Barta's bound for the XY model on a 19-site fragment of the body-centred cubic lattice

For 19 spins 1/2, H = Σ (SᵢˣSⱼˣ + SᵢʸSⱼʸ) over 24 bonds: 1–6, 1–7, 2–8, 2–9, 3–6, 3–9, 4–6, 4–7, 5–8, 5–9, 6–11, 6–12, 6–14, 7–12, 7–14, 8–13, 8–15, 9–13, 9–15, 9–16, 10–18, 11–18, 16–19, 17–19. Bound the lowest energy E with total Sᶻ = 1/2, and the step from E to the lowest energy with Sᶻ = 3/2.

Bounds are rounded outwards (lower ones down, upper ones up) unless marked “about”, and the stars' minima are rounded down. Errors and the step's range come from the printed bounds.

Rotating the sublattice {6,7,8,9,18,19} by π about z (Marshall) makes every exchange element −1/2, so E ≥ min Hψ/ψ for any ψ > 0 on the 92,378 configurations with 9 spins down. If a counts antiparallel bonds, ψ = 1 has Hψ/ψ = −0.5a. As a is at most 23 and averages 24×2×9×10/(19×18) = 240/19, −11.5 ≤ E ≤ −6.315.

Take ψ = tᵃ with t = 1.12. Exchanging an antiparallel bond's spins adds −½t^(the change in a) to the diagonal energy. The worst configuration at 12 of the 23 values of a:
a | configurations | down spins of the worst | Hψ/ψ
23 | 2 | {2,5,6,7,13,15,16,17,18} | −½(2t⁻¹ + 2t⁻² + 14t⁻⁴ + 5t⁻⁶) ≥ −7.406
21 | 30 | {1,4,8,9,12,14,16,17,18} | −½(2 + 2t⁻¹ + 5t⁻² + 12t⁻⁴) ≥ −7.699
19 | 440 | {1,4,6,8,9,12,16,17,18} | −½(t² + 6 + 2t⁻¹ + t⁻² + 9t⁻⁴) ≥ −7.779
17 | 2796 | {1,3,4,7,8,9,16,17,18} | −½(5t² + 2 + 2t⁻¹ + 4t⁻² + 4t⁻⁴) ≥ −7.895
15 | 8890 | {1,2,3,4,6,8,16,17,18} | −½(6t² + 5 + 2t⁻¹ + 2t⁻²) ≥ −7.954
13 | 17,822 | {1,2,4,5,7,9,16,17,18} | −½(2t⁴ + 7t² + 2 + 2t⁻¹) ≥ −7.857
11 | 13,866 | {1,2,4,5,7,8,10,18,19} | −½(4t⁴ + 5t² + 1 + t⁻¹) ≥ −7.230
9 | 3886 | {1,2,4,5,7,8,10,12,18} | −½(3t⁴ + 6t²) ≥ −6.124
7 | 704 | {1,3,4,6,10,11,16,18,19} | −½(4t⁴ + 2t² + t) ≥ −4.962
5 | 160 | {2,5,8,9,11,13,15,17,18} | −½(t⁶ + 2t⁴ + 2t) ≥ −3.681
3 | 22 | {2,3,5,8,9,10,13,15,18} | −½(2t⁶ + t²) ≥ −2.602
1 | 2 | {1,4,6,7,10,11,12,14,18} | −½(t⁶) ≥ −0.987
The other values of a give at least −7.945, so E ≥ −7.954. Raising t worsens the row a = 15, and lowering it a = 17. Numerically, those values of a hold 20% and 11% of the true state's weight.

For comparison, a star of d bonds with Sᶻ = m has its lowest level at −Δ/4 − ½√((d+1)²/4 + (Δ² − 1)m²) if |m| ≤ (d − 1)/2, where Δ = 0 is the zz coupling. Its polarized states, at Δd/4, lie higher. H is the sum of the stars of 2, 4 and 6 bonds around {6,7,8,9,18,19}, with the minima −½√(1.5² − 1×0.5²), −½√(2.5² − 1×0.5²) and −½√(3.5² − 1×0.5²), so E ≥ −2×0.708 − 2×1.225 − 2×1.733 = −7.332.

The eigenvector certifies −7.07265 ≤ E ≤ −7.07264. Barta's and Rayleigh's bounds, each optimized, with parameters counted after symmetry and errors relative to that upper end:
  tᵃ (1 parameter, 0.2 s): −7.945 (12%) and −6.744 (4.6%)
  a factor per bond and site (12 parameters, 0.4 s): −7.570 (7.0%) and −6.878 (2.8%)
  + pairs at distance 2 (20 parameters, 0.9 s): −7.239 (2.4%) and −7.044 (0.40%)
  + all pairs (42 parameters, 3 s): −7.133 (0.85%) and −7.0706 (0.029%)
Rayleigh's best t is about 1.169, and at its unrounded value Barta's bound is about −8.5.

With 8 spins down, such functions give [−7.064, −6.9601]. So by them alone the step lies between −7.064 + 7.0706 = 0.0066 and −6.9601 + 7.133 = 0.1729. That sector's eigenvector certifies [−6.96326, −6.96325], and the two eigenvectors narrow the difference to [0.10938, 0.1094].